Particular solutions in a notched quadrilateral

The vertices are A(0, 0), B(8, 0), C(2, 4) and D(1, 7), anticlockwise. Enclose the lowest eigenvalues of the continuum −∇² with hard walls.

Bounds are rounded outwards (lower ones down, upper ones up), and the relative error ε is rounded up.

In polar coordinates about a corner, with θ = 0 on the next side and continuous across the polygon, write [ν] = J_ν(1.14r) sin νθ. If ν is a multiple of 180°/angle, this vanishes on both adjacent sides. The sum u of the terms below solves −∇²u = 1.14²u exactly, and is fitted to be small on the walls. Every fit starts from an accurate finite-element estimate of the level.

corner | angle | terms | r, θ at (2, 2) | value there
A | 81.87° | 0.03[2.199] | 2.828, 45.0° | 0.014
B | 33.69° | 0.03[5.343] | 6.325, 15.3° | 0.011
C | 217.87° | 0.65[0.826] − 1.08[1.652] + 1.07[2.478] + 0.13[3.305] − 0.63[4.131] − 1.66[4.957] − 0.48[5.783] | 2.000, 161.6° | 0.977
D | 26.57° | none | 5.099, 19.4° | 0

side | u at its midpoint, corner by corner | proved bound on its size along the side
AB | −0.013 | 0.022
BC | −0.0048 | 0.0053
CD | −0.0022 + 0.0021 = −0.0001 | 0.0066
DA | −0.0013 − 0.0090 = −0.0103 | 0.019

On the disc of radius 1.65 about (2, 2), the angular mean of u is 1.002 J₀(1.14r), whose square integrates to 1.002²π×1.65²(J₀² + J₁²), with J₀ = 0.293 and J₁ = 0.582 at the rim. So ‖u‖ ≥ 1.90. Then ε = (wall maximum)√area/‖u‖ ≤ 0.022√21/1.90 ≤ 0.054, and Moler–Payne puts a level between 1.14²/(1 ± ε), in [1.23, 1.38]. It is λ₁, since finite elements prove λ₂ ≥ 2.47. Longer sums, with the wavenumber refitted, give:

terms | relative error ε | lower | upper | time
16 | 0.021 | 1.270 | 1.325 | 0.2 s
24 | 0.0024 | 1.2947 | 1.3011 | 0.2 s
32 | 0.00078 | 1.2968 | 1.2990 | 0.3 s
40 | 0.00034 | 1.29745 | 1.29834 | 0.3 s
48 | 5.8×10⁻⁵ | 1.29782 | 1.29798 | 0.4 s

With one corner left out and all 32 terms placed at the others, ε is 0.061 without C (ν = 0.826), 0.00058 without B (ν = 5.343), 0.00058 without D (ν = 6.776) and 0.00034 without A (ν = 2.199).

Higher levels are enclosed in the same way, and numbered by finite-element bounds on their neighbours.

level | the one before ≤ | the next ≥ | ε, 48 terms | enclosure
2 | 1.30 | 3.42 | 6.7×10⁻⁵ | 2.50282 to 2.50317
3 | 2.51 | 3.97 | 0.00034 | 3.4785 to 3.4810
4 | 3.48 | 5.23 | 9.3×10⁻⁵ | 4.03661 to 4.03737